A strict-correlation bound on the ground state of three electrons hopping on 7 sites in a row

A finite lattice model has three spin-polarized electrons, at most one per site. The sites are at A 0, B 1, C 2, D 3, E 4, F 5, G 6. The Coulomb pair energy 100/r is rounded to w = 100, 50, 33, 25, 20, 17 at distances r = 1, 2, 3, 4, 5, 6. A neutralizing background, −(3/7)Σ_j w_ij, gives the rounded site energies v = A −105, B −141, C −153, D −157, E −153, F −141, G −105. With n_i counting the particles on site i, the Hamiltonian is Ĥ = T + Σ v_i n_i + W, where W is the total repulsion and T hops with amplitude −t = −15 along the bonds AB, BC, CD, DE, EF, FG. E₀ is its lowest eigenvalue.

Bounds are rounded outwards (lower ones down, upper ones up). Gaps come from the printed numbers.

The pair energies are
    B   C   D   E   F   G
A 100  50  33  25  20  17
B     100  50  33  25  20
C         100  50  33  25
D             100  50  33
E                 100  50
F                     100

Upper bounds. Without hopping, the best configuration (list of occupied sites) is BDF, with repulsion 50 + 25 + 50 = 125 and site energy −439, so E₀ ≤ −314. A trial vector from diagonalizing 35 states gives E₀ ≤ −350.41, with ⟨n⟩ = A 0.29, B 0.66, C 0.18, D 0.73, E 0.18, F 0.66, G 0.29 (rounding makes them total 2.99). Gaps are relative to the 36.41 that hopping gains.

Lower bounds. For any potential u, Ĥ = (T + Σ (v_i + u_i) n_i) + (W − Σ u_i n_i). The first part describes free fermions, and is at least the sum of its lowest filled levels, which are rounded down here. The second is classical, and is at least its minimum over the 35 configurations.
1. Take u = 0. The filled levels sum to −179.43 − 164.45 − 149.81 = −493.69. The classical minimum is 83, at ADG. So E₀ ≥ −410.69 (gap 166%).
2. Take u = −v, which leaves bare hopping. The filled levels sum to −27.72 − 21.22 − 11.49 = −60.43. The classical minimum is 125 − 439 = −314, at BDF. So E₀ ≥ −374.43 (gap 66%).
3. Take the mean field of the trial occupations, Σ_{j≠i} w_ij ⟨n_j⟩, rounded and shifted: u = (10, 0, 80, 9, 80, 0, 10). The filled levels sum to −155.36 − 148.22 − 146.13 = −449.71. The classical minimum is 125 − 170 = −45, at ACE (tied with CEG). So E₀ ≥ −494.71 (gap 396%).
4. Maximize over u, which is Kohn–Sham theory with the strictly correlated functional, and round: u = (0, 22, 44, 44, 44, 22, 0). The filled levels sum to −140.40 − 135.10 − 123.42 = −398.92. The classical minimum is 125 − 88 = 37, at ACE (tied with ACF, ADF, BDF, BDG, BEG and CEG). So E₀ ≥ −361.92 (gap 32%).

Before u is rounded, mixtures of the free ground states and of the classical minima share one density, A 0.22, B 0.66, C 0.33, D 0.58, E 0.33, F 0.66, G 0.22 (uncertified). The determinant of the filled levels is itself a trial state, with energy at most −343.9. The gap of 11.51 has two sources: the trial vector lies 4.43 above step 4's sum of levels and 7.08 above its classical minimum. Eight of the vector's likeliest configurations are
configuration | repulsion W | Σu | W − Σu above its minimum | probability
BDF | 50 + 25 + 50 = 125 | 88 | 0 | 0.351
ADF | 33 + 20 + 50 = 103 | 66 | 0 | 0.135
BDG | 50 + 20 + 33 = 103 | 66 | 0 | 0.135
ACF | 50 + 20 + 33 = 103 | 66 | 0 | 0.051
BEG | 33 + 20 + 50 = 103 | 66 | 0 | 0.051
ADG | 33 + 17 + 33 = 83 | 44 | 2 | 0.046
BCF | 100 + 25 + 33 = 158 | 88 | 33 | 0.042
BEF | 33 + 25 + 100 = 158 | 88 | 33 | 0.042

Changing the hopping, with u optimized anew and each gap relative to that hopping's gain:
t | E₀ ≥, with u = 0 | E₀ ≥, best u | E₀ ≤ | gap
2 | −380.7 | −316.33 | −314.95 | 145%
5 | −384.2 | −324.87 | −319.66 | 92%
15 | −410.7 | −361.92 | −350.41 | 32%
20 | −427.5 | −381.46 | −368.75 | 23%
50 | −539.6 | −501.15 | −485.76 | 9.0%
200 | −1137.7 | −1104.67 | −1087.47 | 2.2%